Coupled CH₃ tops in 2-bromopropane

In 2-bromopropane (SMILES CC(C)Br), top 1 is a CH₃ on C and top 2 a CH₃ on C. Let φᵢ be top i's angle from the potential's minimum, right-handed about the bond that points out to it. With pᵢ = −i∂/∂φᵢ, yᵢ = 1 − cos 3φᵢ and sᵢ = sin 3φᵢ, the model on the torus is, in cm⁻¹,

H = 5.38p₁² + 5.38p₂² − 0.03p₁p₂ + 728y₁ + 728y₂ + 71y₁y₂ − 82s₁s₂.

The potential was fitted to MP2/def2-TZVP energies of relaxed structures (rms error 10 cm⁻¹), and the kinetic terms come from the moments of inertia; the rounded numbers define H. Each pᵢ is conserved modulo 3. Let E(σ₁,σ₂) be the lowest level with pᵢ ≡ σᵢ, and bound E(0,0), E(1,0), E(1,1) and E(1,−1) well enough to order them. All claims are about this model, not about experiment.

Bounds, including derived ones and the separated tops' levels, are rounded outwards (lower ones down, upper ones up), unless marked ≈. The percentage comes from the printed numbers.

First separate the tops, using −0.03p₁p₂ ≥ −0.015(p₁² + p₂²), 71y₁y₂ ≥ 0 and −82s₁s₂ ≥ −41(s₁² + s₂²). Then H ≥ h₁ + h₂, with h₁ = 5.365p₁² + 728y₁ − 41s₁² and h₂ the same for top 2. Plane waves with a bounded tail give their two lowest levels from below: h₁ has 122.861 and 364.138 for σ = 0, and 122.861 and 364.138 for σ = ±1. The sum of the two tops' lowest levels bounds a sector's lowest level. The smaller sum with one top excited, β, bounds its next level.

In every sector the separable bound is 245.722, and β = 486.999.

Against the upper bound E(0,0) ≤ 259.594791 found below, this is 13.9 too low (5.4% of E(0,0), in 300 ms), whereas the product state closest to the last Ritz vector below gives E(0,0) ≤ 259.91, 0.32 higher. Switching on one coupling at a time (uncertified), −0.03p₁p₂ moves the level by −0.00025 and leaves a slack of 0.35; 71y₁y₂ moves the level by 0.59 and leaves a slack of 0.59; −82s₁s₂ moves the level by −0.33 and leaves a slack of 13.

In waves with pᵢ = σᵢ + 3kᵢ, the diagonal is the kinetic energy plus 1527, and the elements for a step in (p₁, p₂) are −399.5 for ±(3, 0), −399.5 for ±(0, 3), 38.25 for ±(3, 3) and −2.75 for ±(3, −3). Keep |kᵢ| ≤ M. The Ritz vector's mean and variance, evaluated exactly, go into Temple's inequality with β. In the table it first beats the separable bound at M = 4, where it is 259.857 − 433.70/(486.999 − 259.857) ≈ 257.95 for E(0,0). Differences between sectors are taken before the levels' bounds are rounded.

M | E(0,0) | E(1,0) − E(0,0) | E(1,1) − E(1,−1) | time
1 | [−17342, 480] | [−44057, 17826] | no bound | 9 ms
2 | [137, 298] | [−163, 162] | [−172, 172] | 20 ms
3 | [241, 264] | [−24, 23] | [−27, 27] | 30 ms
4 | [257.9, 259.9] | [−2.3, 2.0] | [−2.7, 2.7] | 50 ms
5 | [259.515, 259.604] | [−0.12, 0.10] | [−0.15, 0.15] | 70 ms
6 | [259.5926, 259.5950] | [−0.0033, 0.0024] | [−0.0045, 0.0045] | 100 ms
7 | [259.594756, 259.594794] | [−5.7×10⁻⁵, 3.9×10⁻⁵] | [−9×10⁻⁵, 9×10⁻⁵] | 100 ms
8 | [259.594790, 259.594791] | [0.1×10⁻⁶, 1.2×10⁻⁶] | [−10×10⁻⁷, 10×10⁻⁷] | 200 ms
9 | [259.594790, 259.594791] | [7.859×10⁻⁷, 7.932×10⁻⁷] | [−7×10⁻⁹, 7×10⁻⁹] | 200 ms
10 | [259.594790, 259.594791] | [7.9057×10⁻⁷, 7.9061×10⁻⁷] | [−3.6×10⁻¹¹, 3.6×10⁻¹¹] | 400 ms
11 | [259.594790, 259.594791] | [7.9059×10⁻⁷, 7.9060×10⁻⁷] | [−1.4×10⁻¹³, 1.3×10⁻¹³] | 400 ms
12 | [259.594790, 259.594791] | [7.9059×10⁻⁷, 7.9060×10⁻⁷] | [−1.85×10⁻¹⁵, −1.17×10⁻¹⁵] | 500 ms
13 | [259.594790, 259.594791] | [7.9059×10⁻⁷, 7.9060×10⁻⁷] | [−1.5088×10⁻¹⁵, −1.5074×10⁻¹⁵] | 700 ms

The sign of E(1,0) − E(0,0) is fixed at M = 8 and the sign of E(1,1) − E(1,−1) is fixed at M = 12. The last row's bounds also put E(1,1) − E(1,0) in [7.9059×10⁻⁷, 7.9060×10⁻⁷], so the order in 2-bromopropane is E(0,0) < E(1,0) < E(1,1) < E(1,−1). The splitting E(1,0) − E(0,0) is 23.701 to 23.702 kHz. For independent tops the splittings would add; here the mean of E(1,±1) departs from that by an amount in [5.51×10⁻¹⁵, 5.52×10⁻¹⁵]. Alone, and uncertified, −0.03p₁p₂ would make E(1,1) − E(1,−1) equal to −5.5×10⁻¹⁶, and −82s₁s₂ to 8.9×10⁻¹⁷.

Gaps and ratios use the printed bounds unless stated. Intermediate decimals and uncertified values are each rounded from full precision. The conclusions use the row M = 13.